Temple and Schur bounds for Ni₄Gd as an edge-capped square

Sites 1, 2, 3, 4 are Ni²⁺ (s = 1); site 5 is Gd³⁺ (s = 7/2). H = Σ J Sᵢ·Sⱼ over 6 bonds (model values, cm⁻¹):
J = 22 on 1–2
J = 20 on 1–4, 2–3, 3–4
J = −1 on 1–5, 2–5
Bound E(S), the lowest energy of total spin S, and find the ground state's spin.

Bounds are rounded outwards (lower ones down, upper ones up), and the squared elements w and the terms of Schur's sum are rounded up. Errors and differences come from the printed numbers.

With S(…) summing spins, H is H₀ = 20 S(1,3)·S(2,4) − S(1,2,3,4)·S₅ plus V = 2 S₁·S₂ + S₃·S₅ + S₄·S₅. If S(1,3), S(2,4) and S(1,2,3,4) have spins a, b and c, H₀ has Kambe's levels ε = −10 a(a+1) − 10 b(b+1) + 10.5 c(c+1) − 0.5 S(S+1) + 7.875. Piece by piece,
  S₅·S(3,4) ≥ −2×(7/2 + 1) = −9
  2 S₁·S₂ ≥ −2×1×(1 + 1) = −4
So V ≥ −9 − 4 = −13.

By Weyl, a sector's nth level is at least its nth ε − 13; ρ is this bound for n = 2. Its first Kambe state has ⟨H⟩ = η ≥ E, where each bond of V adds J × projection factors × the dot product of the groups it joins. V's squared elements w to other states follow from 6j symbols, and only nonzero ones are listed. Temple gives E ≥ η − Σw/(ρ − η) if η < ρ. The Schur complement gives E ≥ L if L < ρ and Σ w/(ε − 13 − L) ≤ η − L.

S = 7/2, 19 multiplets: (a, b, c) = (2, 2, 0) at ε = −120, (2, 2, 1) at −99, (1, 2, 1) at −59, (2, 1, 1) at −59, …
  η = −120 + 2×(1/2)×(1/2)×(−6) + 0 + 0 = −123, and ρ = −112.
  To (1, 2, 1) at −59: w = 21/8 = 2.625
  To (2, 1, 1) at −59: w = 21/8 = 2.625
  To (1, 1, 0) at −40: w = 2²×5/12 < 1.6667
  Temple: E ≥ −123 − 6.9167/11 ≥ −123.629.
  Schur: L = −123.127 works, as 2.625/51.127 + 2.625/51.127 + 1.6667/70.127 ≤ 0.05135 + 0.05135 + 0.02377 = 0.12647 ≤ 0.127.

S = 9/2, 16 multiplets: (a, b, c) = (2, 2, 1) at ε = −103.5, (1, 2, 1) at −63.5, (2, 1, 1) at −63.5, (2, 2, 2) at −61.5, …
  η = −103.5 + 2×(1/2)×(1/2)×(−5) + 1×(1/4)×(7/2) + 1×(1/4)×(7/2) = −104.25, and ρ = −76.5.
  To (1, 2, 1) at −63.5: w = (2×2 − 7×1)²×3/64 < 0.4219
  To (2, 1, 1) at −63.5: w = (2×2 − 7×1)²×3/64 < 0.4219
  To (1, 1, 1) at −23.5: w = 2²×5/16 = 1.25
  To (1, 2, 2) at −21.5: w = 231/320 < 0.7219
  To (2, 1, 2) at −21.5: w = 231/320 < 0.7219
  Temple: E ≥ −104.25 − 3.5376/27.75 ≥ −104.378.
  Schur: L = −104.32 works, as 0.4219/27.82 + 0.4219/27.82 + 1.25/67.82 + 0.7219/69.82 + 0.7219/69.82 ≤ 0.0152 + 0.0152 + 0.0185 + 0.0104 + 0.0104 = 0.0697 ≤ 0.07.

S = 5/2, 16 multiplets: (a, b, c) = (2, 2, 1) at ε = −95.5, (1, 2, 1) at −55.5, (2, 1, 1) at −55.5, (2, 2, 2) at −53.5, …
  η = −95.5 + 2×(1/2)×(1/2)×(−5) + 1×(1/4)×(−9/2) + 1×(1/4)×(−9/2) = −100.25, and ρ = −68.5.
  To (1, 2, 1) at −55.5: w = (2×2 + 9×1)²×3/64 < 7.922
  To (2, 1, 1) at −55.5: w = (2×2 + 9×1)²×3/64 < 7.922
  To (1, 1, 1) at −15.5: w = 2²×5/16 = 1.25
  To (1, 2, 2) at −13.5: w = 27/64 < 0.4219
  To (2, 1, 2) at −13.5: w = 27/64 < 0.4219
  Temple: E ≥ −100.25 − 17.9378/31.75 ≥ −100.815.
  Schur: L = −100.77 works, as 7.922/32.27 + 7.922/32.27 + 1.25/72.27 + 0.4219/74.27 + 0.4219/74.27 ≤ 0.2455 + 0.2455 + 0.0173 + 0.0057 + 0.0057 = 0.5197 ≤ 0.52.

Diagonalization certifies −123.101552 ≤ E(7/2) ≤ −123.101551. Errors from that upper end, relative to η − E ≈ −123 + 123.101551 = 0.101551, with Schur and Ritz keeping the lowest Kambe states exactly:
  Weyl: ≥ −133 (9747%)
  Temple: ≥ −123.629 (519%)
  1 to 2 states: ≥ −123.127 (25%), ≤ −123 (100%)
  4 states: ≥ −123.1045 (2.9%), ≤ −123.084 (17%)
  5 states: ≥ −123.1045 (2.9%), ≤ −123.084 (17%)
  9 states: ≥ −123.101570 (0.019%), ≤ −123.10143 (0.12%)
Second-order perturbation theory, −123 − 2.625/61 − 2.625/61 − 1.6667/80 ≈ −123.1069, is too low by 5.3% of η − E.

For other spins Weyl gives E(11/2) ≥ −80 from (2, 2, 2), E(3/2) ≥ −64 from (2, 2, 2), E(13/2) ≥ −23.5 from (2, 2, 3), and no less for the rest. So S = 7/2 is lowest, by between −104.32 + 123.101551 = 18.781551 and −104.25 + 123.101552 = 18.851552 cm⁻¹.